Density-matrix bounds for HSCHS as it twists about C–S2, (8e, 7o)

The model geometry is planar Cs, with these bond lengths in Å: C–S1 1.62; C–S2 1.73; C–H1 1.10; S2–H2 1.35. Angles: S1–C–S2 129°, H1–C–S2 110°, H2–S2–C 96°. Dihedral: S1–C–S2–H2 0°. From there the two halves turn rigidly about C–S2, until the dihedral S1–C–S2–H2 is θ = 0°, 30°, 60°, 90°, 120°, 150° and 180°. At each point H is the Coulomb Hamiltonian of 8 electrons in the 7 natural orbitals of a singlet CASSCF/cc-pVDZ solution, with 16 inner orbitals kept full. This finite model is defined by its integrals in double precision, and its lower bounds say nothing about the continuum.

Orbitals at 0° (main atomic weights):
1: S2 3pπ
2: σ(C–H1); H1 1s 39%, C 2p 34%
3: σ(C–S2); S2 3p 48%, C 2p 39%
4: π(C–S1); S1 3p 62%, C 2p 36%
5: π*(C–S); C 2p 54%, S1 3p 36%
6: σ*(C–S2); S2 3p 41%, C 2p 25%, C 2s 19%
7: σ*(C–H1); H1 1s 52%, C 2p 30%

E(θ) is H's lowest singlet eigenvalue, in millihartree (mEh) from −834.069 hartree. The correlation energy will mean its depth below the restricted Hartree–Fock solution of H that is reached from Φ, the closed-shell determinant of these orbitals with most weight in that state. How do the lower bounds hold up along this path, and do MP2 or coupled cluster fall below them?

Energy bounds are rounded outwards (lower ones down, upper ones up), and MP2, CCSD and CCSD(T) energies towards E. The bounds' gaps, and the percentages that follow, come from the printed numbers.

⟨H⟩ is linear in the one- and two-electron density matrices (the moments), so its minimum under conditions that every state obeys is a lower bound, here certified in interval arithmetic. The minimizing moments are called the optimum. With annihilators a, occupations n = a†a and their total N, ⟨B†B⟩ ≥ 0 for any linear combination B of monomials aa (D), a†a† (Q) or a†a (G). For aaa (T1) or a†aa (T2), the three-electron terms cancel in ⟨B†B + BB†⟩ ≥ 0. The moments are spin-invariant, and obey the sum rules ⟨X(N − 8)⟩ = ⟨XS_z⟩ = 0 for X = 1 or a†a.

Full CI gives the trial state Ψ, which is numerically exact, so the gaps below are the lower bounds' own slack.
θ | natural occupations | weight of Φ | correlation energy | E ≤
0° | 1.99 1.98 1.97 1.92 0.09 0.03 0.02 | 0.93 | 71.1 | −72.290
30° | 1.99 1.98 1.97 1.91 0.09 0.03 0.02 | 0.93 | 71.6 | −67.295
60° | 2.00 1.98 1.98 1.90 0.10 0.02 0.02 | 0.93 | 72.6 | −57.424
90° | 2.00 1.98 1.98 1.90 0.11 0.02 0.02 | 0.93 | 73.0 | −52.762
120° | 2.00 1.98 1.98 1.90 0.10 0.02 0.02 | 0.93 | 72.5 | −57.737
150° | 1.99 1.98 1.97 1.91 0.09 0.03 0.02 | 0.93 | 71.8 | −65.570
180° | 1.99 1.98 1.97 1.92 0.09 0.03 0.02 | 0.93 | 71.5 | −68.921

Lower bounds, with each gap as a share of the correlation energy:
θ | DQ | DQG | DQG+T1 | DQG+T1+T2
0° | −270.9 (279%) | −77.60 (7.5%) | −73.813 (2.1%) | −72.478 (0.26%)
30° | −263.1 (273%) | −72.67 (7.5%) | −68.807 (2.1%) | −67.477 (0.25%)
60° | −245.9 (260%) | −62.89 (7.5%) | −58.866 (2.0%) | −57.587 (0.22%)
90° | −235.8 (251%) | −58.14 (7.4%) | −54.080 (1.8%) | −52.899 (0.19%)
120° | −246.2 (260%) | −63.08 (7.4%) | −59.149 (1.9%) | −57.896 (0.22%)
150° | −261.5 (273%) | −70.92 (7.5%) | −67.093 (2.1%) | −65.752 (0.25%)
180° | −267.5 (278%) | −74.27 (7.5%) | −70.478 (2.2%) | −69.110 (0.26%)
mean seconds | 0.3 | 0.4 | 0.9 | 7.8

Next is the DQG optimum, uncertified. An eigenvalue is the least value of a condition's mean square over B with coefficients of norm 1 (– if above −10⁻⁵).
θ | DQG gap | largest difference from Ψ's occupations | T1 eigenvalue | T2 eigenvalue | gap closed by T1
0° | 5.31 | 0.0073 | −0.0043 | −0.0068 | 71%
30° | 5.375 | 0.0073 | −0.0042 | −0.0068 | 72%
60° | 5.466 | 0.0071 | −0.0041 | −0.0067 | 74%
90° | 5.378 | 0.0066 | −0.0041 | −0.0066 | 75%
120° | 5.343 | 0.0070 | −0.0040 | −0.0067 | 74%
150° | 5.35 | 0.0074 | −0.0041 | −0.0067 | 72%
180° | 5.349 | 0.0075 | −0.0042 | −0.0066 | 71%

At 0°, Ψ has the leading weights |2222000⟩ 0.934, |2220200⟩ 0.037, |2202020⟩ 0.0061 (digits are occupations of that point's natural orbitals, in order). The DQG optimum violates T1, for example on orbitals 3 [σ(C–S2)], 6 [σ*(C–S2)] and 7 [σ*(C–H1)]. Take B₁ = a₇↓a₇↑a₃↑ and B₂ = a₇↓a₆↑a₃↑ (braces are anticommutators).
rounded mean of | Ψ | DQG
{B₁†, B₁} = n₃↑n₇↑n₇↓ + (1−n₃↑)(1−n₇↑)(1−n₇↓) = 1 − n₃↑ − n₇↑ − n₇↓ + n₃↑n₇↑ + n₃↑n₇↓ + n₇↑n₇↓ | 0.0166 | 0.0147
{B₂†, B₂} = n₃↑n₆↑n₇↓ + (1−n₃↑)(1−n₆↑)(1−n₇↓) | 0.0015 | −0.0001
{B₁†, B₂} = [n₃↑n₇↓ − (1−n₃↑)(1−n₇↓)]a†₇↑a₆↑ = −(1 − n₃↑ − n₇↓)a†₇↑a₆↑ | 0.0042 | 0.0038
The last column's −0.0001 for B₂ is already impossible, and the cross term makes it worse. For B = B₁ − 3B₂, ⟨B†B + BB†⟩ = 0.0147 − 9×0.0001 − 6×0.0038 = −0.0090, against 0.0049 in Ψ. Alone, this 2×2 block gives E ≥ −77.56, closing 0.8% of the gap.

That optimum also violates T2, for example on orbitals 2 [σ(C–H1)], 3 [σ(C–S2)], 4 [π(C–S1)] and 6 [σ*(C–S2)]. Take B₁ = a†₄↓a₆↑a₂↑ and B₂ = a†₄↓a₆↑a₃↑.
rounded mean of | Ψ | DQG
{B₁†, B₁} = n₂↑(1−n₄↓)n₆↑ + (1−n₂↑)n₄↓(1−n₆↑) = n₄↓ − n₂↑n₄↓ + n₂↑n₆↑ − n₄↓n₆↑ | 0.0081 | 0.0065
{B₂†, B₂} = n₃↑(1−n₄↓)n₆↑ + (1−n₃↑)n₄↓(1−n₆↑) | 0.0020 | 0.0009
{B₁†, B₂} = [(1−n₄↓)n₆↑ − n₄↓(1−n₆↑)]a†₂↑a₃↑ = −(n₄↓ − n₆↑)a†₂↑a₃↑ | 0.0032 | 0.0035
In the last column the cross term's size exceeds the Cauchy–Schwarz limit √(0.0065×0.0009) = 0.0024. For B = B₁ − 2B₂, ⟨B†B + BB†⟩ = 0.0065 + 4×0.0009 − 4×0.0035 = −0.0039, against 0.0033 in Ψ. Alone, this 2×2 block gives E ≥ −77.56, closing 0.8% of the gap.

At 60°, where the DQG gap is largest in mEh, Ψ has the leading weights |2222000⟩ 0.927, |2220200⟩ 0.045, |2202020⟩ 0.0053. The DQG optimum violates T1, for example on orbitals 3 [σ(C–S2)], 6 [σ*(C–S2)] and 7 [σ*(C–H1)]. Take B₁ = a₇↓a₇↑a₃↑ and B₂ = a₇↓a₆↑a₃↑.
rounded mean of | Ψ | DQG
{B₁†, B₁} = n₃↑n₇↑n₇↓ + (1−n₃↑)(1−n₇↑)(1−n₇↓) = 1 − n₃↑ − n₇↑ − n₇↓ + n₃↑n₇↑ + n₃↑n₇↓ + n₇↑n₇↓ | 0.0137 | 0.0122
{B₂†, B₂} = n₃↑n₆↑n₇↓ + (1−n₃↑)(1−n₆↑)(1−n₇↓) | 0.0025 | 0.0007
{B₁†, B₂} = [n₃↑n₇↓ − (1−n₃↑)(1−n₇↓)]a†₇↑a₆↑ = −(1 − n₃↑ − n₇↓)a†₇↑a₆↑ | 0.0051 | 0.0045
In the last column the cross term's size exceeds the Cauchy–Schwarz limit √(0.0122×0.0007) = 0.0029. For B = B₁ − 2B₂, ⟨B†B + BB†⟩ = 0.0122 + 4×0.0007 − 4×0.0045 = −0.0030, against 0.0033 in Ψ. Alone, this 2×2 block gives E ≥ −62.85, closing 0.7% of the gap.

That optimum also violates T2, for example on orbitals 2 [σ(C–H1)], 3 [σ(C–S2)], 4 [π(C–S1)] and 6 [σ*(C–S2)]. Take B₁ = a†₄↓a₆↑a₂↑ and B₂ = a†₄↓a₆↑a₃↑.
rounded mean of | Ψ | DQG
{B₁†, B₁} = n₂↑(1−n₄↓)n₆↑ + (1−n₂↑)n₄↓(1−n₆↑) = n₄↓ − n₂↑n₄↓ + n₂↑n₆↑ − n₄↓n₆↑ | 0.0073 | 0.0061
{B₂†, B₂} = n₃↑(1−n₄↓)n₆↑ + (1−n₃↑)n₄↓(1−n₆↑) | 0.0031 | 0.0019
{B₁†, B₂} = [(1−n₄↓)n₆↑ − n₄↓(1−n₆↑)]a†₂↑a₃↑ = −(n₄↓ − n₆↑)a†₂↑a₃↑ | −0.0038 | −0.0042
In the last column the cross term's size exceeds the Cauchy–Schwarz limit √(0.0061×0.0019) = 0.0034. For B = B₁ + 2B₂, ⟨B†B + BB†⟩ = 0.0061 + 4×0.0019 − 4×0.0042 = −0.0031, against 0.0045 in Ψ. Alone, this 2×2 block gives E ≥ −62.87, closing 0.4% of the gap.

At 90°, Ψ has the leading weights |2222000⟩ 0.926, |2220200⟩ 0.048, |2202020⟩ 0.0048. The DQG optimum violates T1, for example on orbitals 3 [σ(C–S2)], 6 [σ*(C–S2)] and 7 [σ*(C–H1)]. For B = a₇↑a₆↑a₃↑, {B†, B} = n₃↑n₆↑n₇↑ + (1−n₃↑)(1−n₆↑)(1−n₇↑) = 1 − n₃↑ − n₆↑ − n₇↑ + n₃↑n₆↑ + n₃↑n₇↑ + n₆↑n₇↑ has the mean 0.0004 in Ψ, but −0.0009 in that optimum. Alone, this inequality gives E ≥ −58.08, closing 1.1% of the gap.

MP2, CCSD (iterated from the CISD amplitudes) and CCSD(T) are floating-point values for the same H, on the restricted Hartree–Fock solution that Φ relaxes to.
θ | HOMO–LUMO gap (hartree) | MP2 | CCSD | CCSD(T)
0° | 0.46 | −53.0 | −71.35 | −72.04
30° | 0.46 | −47.4 | −66.43 | −67.05
60° | 0.47 | −36.1 | −56.74 | −57.22
90° | 0.50 | −30.9 | −52.19 | −52.582
120° | 0.48 | −36.5 | −57.06 | −57.53
150° | 0.46 | −45.5 | −64.70 | −65.32
180° | 0.46 | −49.4 | −67.97 | −68.66
All the values shown lie above the upper bounds, and so above E.

One point's lower bound and another's upper bound enclose E(90°) − E(0°), which the trial energies put at 19.528.
conditions | at least | at most | width over that
DQG | −58.14 − (−72.290) = 14.15 | −52.762 − (−77.60) = 24.838 | 55%
DQG+T1 | −54.080 − (−72.290) = 18.21 | −52.762 − (−73.813) = 21.051 | 15%
DQG+T1+T2 | −52.899 − (−72.290) = 19.391 | −52.762 − (−72.478) = 19.716 | 1.7%
DQG+T1 proves that 0° is the lowest of these points in this orbital space, whereas DQG cannot rule out 30° or 180°.